How low can the energy of F₂ go?

18 nonrelativistic electrons move in the continuum among 2 fixed point nuclei: two of charge 9. All Coulomb terms are included. E is the infimum of the ground-state energy, in hartrees, over all positions of the nuclei at which balls around them don't overlap, of radius 1 bohr for F. Bound it by hand.

Final and intermediate bounds are rounded outwards (lower ones down, upper ones up) unless marked ≈, with the constant K rounded down. Gaps come from the printed bounds.

1. The united atom. Drop every repulsion, and give a nucleus of charge Z the share Z/18 of the kinetic energy. The Hamiltonian becomes an average of bare atoms of charge 18, whose shells fill as 2, 8, 8:
E ≥ −162·(2 + 8/4 + 8/9) = −792.

2. The nearest nucleus. By Baxter's inequality the whole potential energy is at least −Σ 19/dᵢ, where dᵢ is electron i's distance from the nearest nucleus. The kinetic energy at density ρ is at least K∫ρ^(5/3) (Lieb–Thirring), with K = 2.23 (Frank, Hundertmark, Jex and Nam), and Kρ^(5/3) − Wρ ≥ −cW₊^(5/2) with c = 0.4(0.6/K)^(3/2). Here c ≤ 0.0559. For W = 19/d − 19/0.46, ∫W₊^(5/2) ≤ 2·(5π²/4)·19^(5/2)·√0.46 ≤ 26340, so
E ≥ −0.0559·26340 − 18·19/0.46 ≥ −2215.9.

3. Neutral balls. By Lieb and Oxford, Σ 1/rᵢⱼ averages at least the Hartree energy D less 1.68∫ρ^(4/3). Since 1.68ρ^(4/3) ≤ 0.26ρ^(5/3) + 0.84²ρ/0.26, that costs 0.84²·18/0.26 ≤ 48.85 and leaves K = 1.97, with c ≤ 0.0673. Replace D by its tangent at a set of spherical clouds, each of which screens one nucleus to W = Z(1 − r/R)²/r within a radius R that fits in its ball. By Newton's theorem the clouds' mutual energy cancels the nuclear repulsion. Each cloud's own energy is 2Z²/(3R), and ∫W^(5/2) = (2048π/693)Z^(5/2)√R.
F, with R = 0.8: 2·9²/(3·0.8) + 0.0673·(2048π/693)·9^(5/2)·√0.8 ≤ 203.4
So E ≥ −2·203.4 − 48.85 ≥ −455.7.

4. Separate atoms as the trial state. For this bound, take the filling 1s² 2p⁶ 2s¹, which needn't be the atom's own. Average over determinants and drop exchange. By Newton's theorem each pair repels by at most ⟨1/r⟩ of its later member, so each subshell sees a point charge Z* and can be hydrogenic. Within a nodeless one there is a further factor 1 − C(4n, 2n)/16ⁿ, at most 5/8 for 1s and 0.73 for 2p. Some combination of hydrogenic 1s and 2s is orthogonal to the 1s already chosen, and serves as 2s with energy at most −Z*²/8.
F 1s²: Z* = 9 − 5/16 = 8.6875, energy −2·8.6875²/2 ≤ −75.47
F 2p⁶: Z* = 9 − 2 − 2.5·0.73 = 5.175, energy −6·5.175²/8 ≤ −20.08
F 2s¹: Z* = 9 − 8 = 1, energy −1²/8 ≤ −0.12
Adding the atoms, E ≤ −2·95.67 ≤ −191.3.

Result: −455.7 ≤ E ≤ −191.3. Relative to the trial state's total binding, 191.3, the gaps are 314% (united atom), 1058% (Baxter and Lieb–Thirring) and 138% (neutral balls). Step 1 isn't extensive: for 3 copies of F₂ the united atom gives −1458·(2 + 8/4 + 18/9 + 26/16) ≈ −11120, below step 2's −6647.7.